The minimal polynomial of the transverse-field Ising model on a single bond

Each site has a spin ½ with Pauli matrices X, Y, Z, and a string is a product of these. Without writing a matrix, find the lowest eigenvalue E₀ of
  (a) H = Z₁Z₂ − X₁ − X₂
  (b) H = −Z₁Z₂ − 4X₁ − X₂
  (c) H = 3Z₁Z₂ − 5X₁ − 4X₂

(a) In H², only commuting pairs leave cross terms:
  2(−X₁)(−X₂) = 2X₁X₂
Multiplying on,
  H² = 3 + 2X₁X₂
  H³ = 3Z₁Z₂ − 5X₁ − 5X₂ − 2Y₁Y₂
  H⁴ = 13 + 12X₁X₂

Try H⁴ = a + bH + cH² + dH³. Four of the coefficients require
  X₁X₂: 2c = 12
  Y₁Y₂: −2d = 0
  constant: a + 3c = 13
  Z₁Z₂: b + 3d = 0
The only solution is a = −5, b = 0, c = 6, d = 0, and it fits every string. No lower degree works, so the eigenvalues are exactly the roots of x⁴ − 6x² + 5 = (x − 1)(x + 1)(x² − 5). The lowest root is −√5 ≈ −2.2361.

Dividing out that root leaves q(x) = x³ − √5 x² − x + √5, with q(E₀) = −8√5, and the projector on the lowest level is
  q(H)/q(E₀) = (1/4)[1 − (√5/5)Z₁Z₂ + (2√5/5)X₁ + (2√5/5)X₂ + X₁X₂ + (√5/5)Y₁Y₂].
Its trace is 4·(1/4) = 1, the number of ground states, and each coefficient in the bracket is that string's mean over them. As a check, ⟨H⟩ = −√5/5 − 2√5/5 − 2√5/5 = −√5.

(b) The cross terms are
  2(−4X₁)(−X₂) = 8X₁X₂
Multiplying on,
  H² = 18 + 8X₁X₂
  H³ = −18Z₁Z₂ − 80X₁ − 50X₂ + 8Y₁Y₂
  H⁴ = 388 + 288X₁X₂

Try H⁴ = a + bH + cH² + dH³. Four of the coefficients require
  X₁X₂: 8c = 288
  Y₁Y₂: 8d = 0
  constant: a + 18c = 388
  Z₁Z₂: −b − 18d = 0
The only solution is a = −260, b = 0, c = 36, d = 0, which fits every string and gives x⁴ − 36x² + 260 = (x² − 26)(x² − 10). The factor x² − 26 first vanishes at −√26 ≈ −5.10 and x² − 10 first vanishes at −√10 ≈ −3.16. The lowest root is −√26 ≈ −5.0990.

Now q(x) = x³ − √26 x² − 10x + 10√26, with q(E₀) = −32√26, and
  q(H)/q(E₀) = (1/4)[1 + (√26/26)Z₁Z₂ + (5√26/26)X₁ + (5√26/26)X₂ + X₁X₂ − (√26/26)Y₁Y₂].
Its trace is 4·(1/4) = 1. As a check, ⟨H⟩ = −√26/26 − 4·(5√26/26) − 5√26/26 = −√26.

(c) The cross terms are
  2(−5X₁)(−4X₂) = 40X₁X₂
Multiplying on,
  H² = 50 + 40X₁X₂
  H³ = 150Z₁Z₂ − 410X₁ − 400X₂ − 120Y₁Y₂
  H⁴ = 4100 + 4000X₁X₂

Try H⁴ = a + bH + cH² + dH³. Four of the coefficients require
  X₁X₂: 40c = 4000
  Y₁Y₂: −120d = 0
  constant: a + 50c = 4100
  Z₁Z₂: 3b + 150d = 0
The only solution is a = −900, b = 0, c = 100, d = 0, which fits every string and gives x⁴ − 100x² + 900 = (x² − 90)(x² − 10). The factor x² − 90 first vanishes at −3√10 ≈ −9.49 and x² − 10 first vanishes at −√10 ≈ −3.16. The lowest root is −3√10 ≈ −9.4868.

Now q(x) = x³ − 3√10 x² − 10x + 30√10, with q(E₀) = −480√10, and
  q(H)/q(E₀) = (1/4)[1 − (√10/10)Z₁Z₂ + (3√10/10)X₁ + (3√10/10)X₂ + X₁X₂ + (√10/10)Y₁Y₂].
Its trace is 4·(1/4) = 1. As a check, ⟨H⟩ = 3·(−√10/10) − 5·(3√10/10) − 4·(3√10/10) = −3√10.